Pairing of 8 active neutrons in the orbits below ²⁰⁸Pb: quasi-spin bounds

Above a frozen core, the model keeps four levels (i13/2, p3/2, f5/2, p1/2) at ε = 0, 0.7, 1, 1.6 MeV, with room for Ω = 7, 2, 3, 1 time-reversed pairs. All 8 neutrons are paired (seniority 0). With p_j pairs in level j, and S₊ = Σ S_j₊ creating a pair in any state,
H = 1.4 p₂ + 2 p₃ + 3.2 p₄ − G S₊S₋, G = 0.15 MeV.
Bound the lowest energy E in this sector.

Bounds are rounded outwards (lower ones down, upper ones up), and the terms that go into them to the safe side. Gaps come from the printed numbers, unless stated otherwise.

The levels are quasi-spins 7/2, 1, 3/2, 1/2, with S_j₊S_j₋ = p_j(Ω_j − p_j + 1). The Fermi sea p = (4, 0, 0, 0) gives E ≤ 0 − 0.15·(4·4) = −2.4. The total quasi-spin is ≤ 13/2, so its Casimir gives S₊S₋ ≤ 4·10 = 40 and E ≥ 0 − 0.15·40 = −6. The state φ that attains 40 fills each level to 4/13, and has energy (4/13)·12 − 6 ≤ −2.307.

Schur complement. The state φ draws 4 of 13 places without replacement, so its energy variance is (4·9/12)·[26.16/13 − (12/13)²] ≤ 3.4808. Orthogonal to φ the quasi-spin is ≤ 11/2, so S₊S₋ ≤ 3·9 and H ≥ 0 − 0.15·27 = −4.05. With φ's energy rounded down, the lower root of (−2.3077 − E)(−4.05 − E) = 3.4808 gives E ≥ −5.238.

Cauchy–Schwarz. With weights w = 0.617, 0.16, 0.182, 0.041 of sum 1, S₊S₋ ≤ Σ S_j₊S_j₋/w_j, so H ≥ Σ f_j(p_j) with convex f_j:
f₁ = −(0.15/0.617) p(8 − p), increments −1.702, −1.216, −0.729, −0.243, 0.243, 0.729, 1.216
f₂ = 1.4 p − (0.15/0.16) p(3 − p), increments −0.475, 1.400
f₃ = 2 p − (0.15/0.182) p(4 − p), increments −0.473, 1.176, 2.824
f₄ = 3.2 p − (0.15/0.041) p(2 − p), increments −0.459
The 4 smallest increments end at −0.475 (next: −0.473) and give p = (3, 1, 0, 0), so E ≥ −3.6467 − 0.475 + 0 + 0 ≥ −4.122.

Barta. No off-diagonal element of H is positive, so E is at least the least local energy Hψ/ψ of any ψ > 0. With the amplitude Π x_j^p_j on each placement of the 4 pairs, Hψ/ψ = Σ 2ε_j p_j − G[4 + (Σ p_j/x_j)(Σ (Ω_j − p_j) x_j)]. For x = 1, 0.503, 0.419, 0.305, the five lowest of the 20 fillings p and the highest are
(4, 0, 0, 0): 0 − 0.15·(4 + 4·5.568) ≥ −3.941
(0, 2, 2, 0): 6.8 − 0.15·(4 + 8.7495·7.724) ≥ −3.938
(0, 0, 3, 1): 9.2 − 0.15·(4 + 10.4386·8.006) ≥ −3.936
(0, 2, 1, 1): 8 − 0.15·(4 + 9.6415·7.838) ≥ −3.936
(0, 1, 2, 1): 8.6 − 0.15·(4 + 10.0401·7.922) ≥ −3.931
(2, 0, 1, 1): 5.2 − 0.15·(4 + 7.6654·6.844) ≥ −3.270
So E ≥ −3.941.

Two-level pieces. Write H as a sum of three pieces, each with one step of the spectrum and a share of G, so that E is at least the sum of their minima. With q pairs above level k, a piece is tridiagonal in q, for two quasi-spins that Perron–Frobenius makes maximal.
k | piece | quasi-spins | q | lowest ≥
1 | 1.4 q − 0.114 S₊S₋ | 7/2, 3 | 0 to 4 | −2.8788
2 | 0.6 q − 0.0345 S₊S₋ | 9/2, 2 | 0 to 4 | −1.0073
3 | 1.2 q − 0.0015 S₊S₋ | 6, 1/2 | 0 to 1 | −0.0541
Piece 1 has diagonal (−1.824, −0.994, 0.292, 2.034, 4.232) and off-diagonal −0.114·(√96, √150, 12, √84). Shifted by 2.8788, its pivots are 1.05, 0.702, 0.394, 0.162, 0.35 > 0.
Piece 2 has diagonal (−0.828, −0.2625, 0.441, 1.2825, 2.262) and off-diagonal −0.0345·(√96, √126, √96, 6). Shifted by 1.0073, its pivots are 0.179, 0.108, 0.0535, 0.154, 3.0 > 0.
Piece 3 has diagonal (−0.054, 1.1535) and off-diagonal −0.0015·(6). Shifted by 0.0541, its pivots are 0.000100, 0.40 > 0.
Summing all three, E ≥ −3.941.

The projected BCS state (S₁₊ + 0.47 S₂₊ + 0.37 S₃₊ + 0.26 S₄₊)⁴|0⟩/4! has a squared norm of about 74.9, the t⁴ coefficient of (1 + t)⁷ (1 + 0.2209 t)² (1 + 0.1369 t)³ (1 + 0.0676 t). It has ⟨p⟩ ≈ 3.36, 0.301, 0.291, 0.0496 and, from unrounded values, Σ 2ε_j⟨p_j⟩ ≤ 1.16287 and ⟨S₊S₋⟩ ≥ 32.75421, so E ≤ 1.16287 − 0.15·32.75421 ≤ −3.7502. Barta's least and greatest local energies Hψ/ψ for a converged ψ > 0 (20 components, 10 ms) give −3.7516 ≤ E ≤ −3.7515, with ⟨p⟩ ≈ 3.36, 0.299, 0.293, 0.0495. That upper bound is a gain of 1.3515 MeV on the sea, of which this projected state misses 0.096%.

The column G = 0.15 gives the gap from each lower bound above to −3.7515, as a share of that gain. The other two use their own gains, and retuned, unrounded bounds.
method | G = 0.0375 | G = 0.15 | G = 0.6 | time
Casimir | 1026% | 166% | 29% | <1 ms
Schur | 1489% | 110% | 2.6% | <1 ms
Cauchy–Schwarz | 1.1% | 27% | 37% | 50 ms
Barta | 52% | 14% | 0.96% | 20 ms
two-level pieces | 36% | 14% | 1.4% | 40 ms